A ladder of bounds on the lowest ¹A′, ³A′ and ³A″ levels of LiH₂³⁺ (isosceles triangle with apex angle 30°, R = 1.25 bohr)

Two electrons move in the continuum around fixed nuclei: Li and H(2) are each a distance R from H(1), at an angle of 30°, where R = 1.25. In atomic units Ĥ = h₁ + h₂ + 1/r₁₂, with h = −∇²/2 − 3/r_Li − 1/r_H(1) − 1/r_H(2). Energies omit the nuclear repulsion, 3/0.647 + 1/1.25 + 3/1.25 ≈ 7.84. The point group is Cs, with Li at (0.31, 0, 0), H(1) at (−0.83, −0.50, 0) and H(2) at (−0.10, 0.50, 0). In each of the sectors ¹A′ (totally symmetric), ³A′ and ³A″ (transforming like z), the levels are E₀ ≤ E₁ ≤ …, with each multiplet counted once. Enclose E₀.

Bounds are rounded outwards (lower ones and ρ down, upper ones up). Percentage gaps come from the printed numbers.

The simplest bound unites the centres. With the hydrogen-like g_A = −∇²/2 − 5/r_A, h = (3/5)g_Li + (1/5)g_H(1) + (1/5)g_H(2), so dropping the repulsion and filling each g's shells gives at least −25 for singlets (1s²) and −15.625 for triplets (1s 2s). The states of h below −0.61 are counted by the eigenvalues above 1 of its Birman–Schwinger kernel. Expanding that in 1950 Sturmians, with a bound on the rest, shows that eigenvalue number 31 is at most 0.932, so there are only 30: 20×a′ + 10×a″. Gaussian orbitals |i⟩ approximate those, and 8×a′ + 4×a″ more allow for correlation. Bounds on their residuals prove h ≥ Σ eᵢ|i⟩⟨i| − 0.61(1 − P), where P projects on all 42. These are the main ones used below, with their radius about the centre of charge, their mean inverse distance from each kind of centre (which shows where they sit) and their e:

orbital | √⟨r²⟩ | ⟨1/r_Li⟩ | ⟨1/r_H(1)⟩ | ⟨1/r_H(2)⟩ | e
1a′ | 0.603 | 3.03 | 0.83 | 1.64 | −6.856
2a′ | 1.18 | 1.10 | 1.34 | 1.03 | −3.151
3a′ | 1.23 | 1.05 | 0.83 | 1.27 | −2.848
1a″ | 1.35 | 0.97 | 0.69 | 0.89 | −2.539
4a′ | 1.8 | 0.92 | 0.51 | 0.72 | −2.232
5a′ | 2.1 | 0.64 | 0.73 | 0.61 | −1.511
2a″ | 2.3 | 0.54 | 0.56 | 0.52 | −1.379
3a″ | 2.4 | 0.52 | 0.46 | 0.53 | −1.321
4a″ | 3.1 | 0.47 | 0.38 | 0.44 | −1.212

¹A′ has 28·29/2 (a′⊗a′) + 14·15/2 (a″⊗a″) = 511 configurations. ³A′ has 28·27/2 (a′⊗a′) + 14·13/2 (a″⊗a″) = 469 configurations. ³A″ has 28·14 (a′⊗a″) = 392 configurations. Without repulsion a configuration has its bare energy, the sum of its e. A state with an electron outside P is only known to lie above −6.856 − 0.61 = −7.466, a ceiling on every bound from these orbitals. Bazley's projection restores part of the repulsion: by Cauchy–Schwarz, 1/r₁₂ is at least the operator that is (Q r₁₂ Q)⁻¹ on a set Q of configurations and 0 elsewhere, so that replacement lowers every level.

Alone in Q, a configuration is lifted by 1/⟨r₁₂⟩, which is less than its true ⟨1/r₁₂⟩, while the others stay at their bare energies. The lowest few are:

sector | configuration | bare | ⟨r₁₂⟩ | bare + 1/⟨r₁₂⟩ | ⟨1/r₁₂⟩
¹A′ | (1a′)² | −6.856 − 6.856 = −13.712 | 0.7019 | −12.29 | 1.93
¹A′ | 1a′ 2a′ | −6.856 − 3.151 = −10.007 | 1.240 | −9.20 | 1.11
¹A′ | 1a′ 3a′ | −6.856 − 2.848 = −9.704 | 1.180 | −8.86 | 1.13
¹A′ | 1a′ 4a′ | −6.856 − 2.232 = −9.088 | 1.611 | −8.47 | 0.872
³A′ | 1a′ 2a′ | −6.856 − 3.151 = −10.007 | 1.373 | −9.28 | 0.851
³A′ | 1a′ 3a′ | −6.856 − 2.848 = −9.704 | 1.327 | −8.95 | 0.892
³A′ | 1a′ 4a′ | −6.856 − 2.232 = −9.088 | 1.659 | −8.49 | 0.713
³A′ | 1a′ 5a′ | −6.856 − 1.511 = −8.367 | 2.040 | −7.88 | 0.595
³A″ | 1a′ 1a″ | −6.856 − 2.539 = −9.395 | 1.405 | −8.68 | 0.846
³A″ | 1a′ 2a″ | −6.856 − 1.379 = −8.235 | 2.259 | −7.79 | 0.526
³A″ | 1a′ 3a″ | −6.856 − 1.321 = −8.177 | 2.295 | −7.74 | 0.511
³A″ | 1a′ 4a″ | −6.856 − 1.212 = −8.068 | 2.889 | −7.72 | 0.437

With Q made of all configurations of the lowest orbitals (20 s in all), each sector's first two levels are bounded as follows:

orbitals | size of Q in ¹A′ | E₀ ≥ | E₁ ≥ | size of Q in ³A′ | E₀ ≥ | E₁ ≥ | size of Q in ³A″ | E₀ ≥ | E₁ ≥
1 | 1 | −12.288 | −10.007 | 0 | −10.007 | −9.704 | 0 | −9.395 | −8.235
2 | 3 | −12.261 | −9.704 | 1 | −9.704 | −9.279 | 0 | −9.395 | −8.235
3 | 6 | −12.255 | −9.177 | 3 | −9.281 | −9.088 | 0 | −9.395 | −8.235
4 | 7 | −12.251 | −9.177 | 3 | −9.281 | −9.088 | 3 | −8.683 | −8.235
6 | 16 | −12.219 | −9.165 | 10 | −9.267 | −8.937 | 5 | −8.676 | −8.235
9 | 31 | −12.213 | −9.144 | 22 | −9.254 | −8.932 | 14 | −8.673 | −8.177
13 | 55 | −12.210 | −9.143 | 42 | −9.254 | −8.916 | 36 | −8.655 | −7.787
30 | 265 | −12.195 | −9.133 | 235 | −9.246 | −8.909 | 200 | −8.647 | −7.777
36 | 378 | −12.164 | −9.089 | 342 | −9.227 | −8.891 | 288 | −8.630 | −7.764
42 | 511 | −12.039 | −9.056 | 469 | −9.207 | −8.864 | 392 | −8.609 | −7.761

For a normalized ψ of K symmetrized correlated Gaussians, λ = ⟨Ĥ⟩ is an upper bound and r = (Ĥ − λ)ψ is the residual. If λ < ρ ≤ E₁, then (Ĥ − E₀)(Ĥ − ρ) ≥ 0, which gives Temple's E₀ ≥ λ − ‖r‖²/(ρ − λ). Even with half its kinetic energy, h is certified to stay above −11.7. So with T the electrons' kinetic energy and any s > 0, Ĥ + c ≥ (T + s)/2 for c = 23.4 + s/2. Dividing the product by Ĥ + c discounts the residual's short wavelengths, and gives the weighted bound E₀ ≥ λ − μ(ρ + c)/(ρ − λ) for a certified μ ≥ 2⟨r|(T + s)⁻¹|r⟩. Both norms are rounded up far enough to cover the rounding of λ.

¹A′ has ρ = −9.056, s = 5 and c = 25.9:

K | λ | ‖r‖² | μ | Temple's bound | weighted bound | seconds
4 | −11.845 | 25.8 | 0.155 | −21.10 | −12.782 | 0.1
8 | −11.898 | 12.9 | 0.0460 | −16.44 | −12.171 | 0.2
16 | −11.9169 | 8.29 | 0.0112 | −14.82 | −11.9829 | 0.4
32 | −11.9209 | 4.03 | 0.00182 | −13.33 | −11.9317 | 0.9
64 | −11.92156 | 1.68 | 0.000243 | −12.508 | −11.92299 | 2.4
128 | −11.921641 | 0.628 | 2.54×10⁻⁵ | −12.141 | −11.921791 | 7.9
256 | −11.9216489 | 0.351 | 3.37×10⁻⁶ | −12.045 | −11.9216688 | 31

In the last row ρ − λ = 2.8656489, so the weighted bound subtracts 3.37×10⁻⁶·16.844/2.8656489 ≤ 0.0000199.

³A′ has ρ = −8.864, s = 5 and c = 25.9:

K | λ | ‖r‖² | μ | Temple's bound | weighted bound | seconds
4 | −9.021 | 19.0 | 0.212 | −130.1 | −32.026 | 0.1
8 | −9.131 | 12.7 | 0.106 | −56.7 | −15.895 | 0.2
16 | −9.179 | 9.01 | 0.0308 | −37.8 | −10.845 | 0.5
32 | −9.191 | 5.38 | 0.00731 | −25.7 | −9.572 | 1.0
64 | −9.1943 | 2.20 | 0.000964 | −15.86 | −9.2441 | 2.8
128 | −9.19470 | 0.884 | 0.000146 | −11.87 | −9.20223 | 8.6
256 | −9.19475 | 0.418 | 2.15×10⁻⁵ | −10.46 | −9.19586 | 43

In the last row ρ − λ = 0.33075, so the weighted bound subtracts 2.15×10⁻⁵·17.036/0.33075 ≤ 0.00111.

³A″ has ρ = −7.761, s = 5 and c = 25.9:

K | λ | ‖r‖² | μ | Temple's bound | weighted bound | seconds
4 | −8.529 | 16.8 | 0.123 | −30.5 | −11.435 | 0.5
8 | −8.580 | 9.33 | 0.0314 | −20.0 | −9.276 | 1.0
16 | −8.594 | 5.52 | 0.00857 | −15.23 | −8.781 | 2.3
32 | −8.5977 | 2.53 | 0.00148 | −11.63 | −8.6298 | 4.2
64 | −8.59831 | 1.51 | 0.000375 | −10.41 | −8.60644 | 7.6
128 | −8.59844 | 0.534 | 8.35×10⁻⁵ | −9.237 | −8.60025 | 20
256 | −8.598473 | 0.501 | 2.12×10⁻⁵ | −9.197 | −8.598933 | 65

In the last row ρ − λ = 0.837473, so the weighted bound subtracts 2.12×10⁻⁵·18.139/0.837473 ≤ 0.000460.

Here are the lower bounds together. In brackets is each one's gap to the best upper bound, relative to the ionization energy (the ion's ground energy, from a separate trial function, less this level's upper bound: −6.854 + 11.921 = 5.067 for ¹A′, −6.854 + 9.194 = 2.340 for ³A′, −6.854 + 8.598 = 1.744 for ³A″).

method | ¹A′ | ³A′ | ³A″
united centres | −25 (258%) | −15.625 (275%) | −15.625 (403%)
bare | −13.712 (35%) | −10.007 (35%) | −9.395 (46%)
Bazley, one configuration | −12.288 (7.2%) | −9.704 (22%) | −8.684 (4.9%)
Bazley, 42 orbitals | −12.039 (2.3%) | −9.207 (0.52%) | −8.609 (0.60%)
Temple | −12.045 (2.4%) | −10.46 (54%) | −9.197 (34%)
weighted | −11.9216688 (0.00039%) | −9.19586 (0.047%) | −8.598933 (0.026%)
E₀ ∈ | [−11.9216688, −11.9216489] | [−9.19586, −9.19475] | [−8.598933, −8.598473]

³A′ − ¹A′ is in [2.7257889, 2.7269188], and the first row whose bound on ³A′ proves that order is "bare". ³A″ − ¹A′ is in [3.3227159, 3.3231958], and the first row whose bound on ³A″ proves that order is "bare". Adding at least 7.836 for the centres puts ¹A′ above −4.086, at least 3.136 above separated ground-state Li⁺ + H⁺ + H⁺ (at most −(3 − 5/16)² ≤ −7.222, by a screened 1s² trial function). Adding at least 7.836 for the centres puts ³A′ above −1.360, at least 3.640 above separated ground-state Li²⁺ + H + H⁺ (−9/2 − 1/2 = −5). The lowest triplet is ³A′, as the same methods give ³A″ ≥ −8.598933. The last trial functions have these means, which are not bounds (Σ runs over the electrons, and equivalent centres are averaged):

state | kinetic energy | r₁₂ | 1/r₁₂ | Σ1/r_Li | Σ1/r_H(1) | Σ1/r_H(2)
¹A′ | 7.898 | 0.804 | 1.654 | 5.521 | 1.685 | 3.224
³A′ | 6.699 | 1.51 | 0.769 | 3.982 | 2.191 | 2.525
³A″ | 6.034 | 1.60 | 0.742 | 3.824 | 1.483 | 2.419